Exact dimer ground states of a spin-(1, 1, ½, ½) chain with two dimers per cell

Each cell n ∈ ℤ has spins aₙ, bₙ, cₙ and dₙ of lengths 1, 1, ½ and ½ (ħ = 1), in that order. With Tₙ = aₙ + bₙ and Uₙ = cₙ + dₙ,

H = D + λV, D = Σₙ [0.5 Tₙ² + Uₙ²], V = Σₙ [dₙ·Tₙ₊₁ + 2 aₙ·Uₙ + aₙ₊₁·Uₙ].

Singlets on these dimers have energy 0. Bracket the range −λ₋ ≤ λ ≤ λ₊ in which no state is lower.

Bounds are rounded outwards (lower ones down, upper ones up), but values after ≈ are rounded to the nearest. Percentages come from the printed bounds.

If C is a spin, or a sum of spins, outside a dimer of total spin T, and has length at most ℓ, then −r T²/2 ≤ C·T ≤ ℓ T²/2, with r = 1 for ℓ = ½ and ℓ + 1 otherwise, the triplet being the worst case. H ≥ 0 as long as each dimer's term in D pays for its terms in λV.

For λ > 0, the terms of V, grouped by dimer, obey dₙ₋₁·Tₙ ≥ −Tₙ²/2 and (aₙ + aₙ₊₁)·Uₙ + aₙ·Uₙ ≥ −(3 + 2) Uₙ²/2, so λ₊ ≥ 2/5. H is also the sum of the translates of

0.5 T₂² + 0.31 U₁² + 0.69 U₂² + λ[d₁·T₂ + 2 a₂·U₂ + a₂·U₁],

which on c₁…d₂ first turns negative at |λ| = 0.7735 for total spin 0, 0.5960 for 1, 0.6261 for 2 and 2.8397 for 3 (and no sooner for any other), so λ₊ ≥ 0.596.

Any state with ⟨λV⟩ < 0 wins once |λ| > ⟨D⟩/|⟨V⟩|. Trial states that gained little or nothing are left out. As a product state that repeats every two cells, couple b₁ + c₁ (spin 3/2) with a₁ to total spin ½, pointing up, so that ⟨a₁·b₁⟩ = −5/3, ⟨a₁·c₁⟩ = −5/6, ⟨bᶻ₁⟩ = 5/9, ⟨cᶻ₁⟩ = 5/18 and ⟨aᶻ₁⟩ = −1/3; couple d₁ + b₂ (spin 3/2) with a₂ to total spin ½, pointing up, so that ⟨d₁·a₂⟩ = −5/6, ⟨a₂·b₂⟩ = −5/3, ⟨dᶻ₁⟩ = 5/18, ⟨bᶻ₂⟩ = 5/9 and ⟨aᶻ₂⟩ = −1/3; couple c₂ with d₂ to a singlet, so that ⟨c₂·d₂⟩ = −3/4. Per cell this has ⟨D⟩ = 94/81 and ⟨V⟩ = −14/9, so λ₊ ≤ 47/63 ≈ 0.7460. The best state of a finite run, with singlets elsewhere, gives λ₊ ≤ 0.6518 on a₁…b₂ (total spin 1) and 0.6438 on c₁…b₃ (1). Matrix-product states of bond dimension χ give λ₊ ≤ 1.5663/2.4521 ≤ 0.6388 (χ = 8) and 1.5507/2.4307 ≤ 0.638 (χ = 16). Sharing each term among its copies in a cluster, equally or optimally, gives these lower bounds on λ₊:

best cluster tried of each length | equal shares | optimized | short of 0.638 by | time
c₁…d₂ | 0.488 | 0.596 | 6.6% | 0.02 s
c₁…a₃ | 0.386 | 0.596 | 6.6% | 0.03 s
a₁…d₂ | 0.4569 | 0.6049 | 5.2% | 0.1 s
d₁…d₃ | 0.474 | 0.605 | 5.2% | 0.5 s
c₁…d₃ | 0.494 | 0.621 | 2.7% | 2 s

So 0.621 ≤ λ₊ ≤ 0.638. The lower bound comes from the row c₁…d₃, and the upper from the state with χ = 16, by separate certificates that are not printed.

For λ < 0, the terms of −V, grouped by dimer, obey −dₙ₋₁·Tₙ ≥ −(1/2) Tₙ²/2 and −(aₙ + aₙ₊₁)·Uₙ − aₙ·Uₙ ≥ −(2 + 1) Uₙ²/2, so λ₋ ≥ 2/3. H is also the sum of the translates of

0.5 T₂² + 0.25 U₁² + 0.75 U₂² + λ[d₁·T₂ + 2 a₂·U₂ + a₂·U₁],

which on c₁…d₂ first turns negative at |λ| = 0.8527 for total spin 1, 0.8301 for 2, 0.9935 for 3 and 1.2500 for 4 (and no sooner for any other), so λ₋ ≥ 0.83.

As a product state that repeats every cell, point a₁, c₁, d₁ up and b₁ down. Per cell this has ⟨D⟩ = 3 and ⟨V⟩ = 3, so λ₋ ≤ 1. Finite runs give λ₋ ≤ 0.9425 on a₁…b₂ (total spin 1) and 0.9321 on c₁…b₃ (1). Matrix-product states give λ₋ ≤ 2.4766/2.9041 ≤ 0.8528 (χ = 4) and 2.3928/2.8269 ≤ 0.8465 (χ = 8). Clusters give these lower bounds on λ₋:

best cluster tried of each length | equal shares | optimized | short of 0.8465 by | time
c₁…d₂ | 0.682 | 0.830 | 1.9% | 0.02 s
c₁…a₃ | 0.550 | 0.830 | 1.9% | 0.04 s
c₁…b₃ | 0.548 | 0.835 | 1.4% | 0.1 s
c₁…c₃ | 0.548 | 0.835 | 1.4% | 0.4 s
c₁…d₃ | 0.689 | 0.8394 | 0.84% | 3 s

So 0.8394 ≤ λ₋ ≤ 0.8465. The lower bound comes from the row c₁…d₃, and the upper from the state with χ = 8, by separate certificates that are not printed.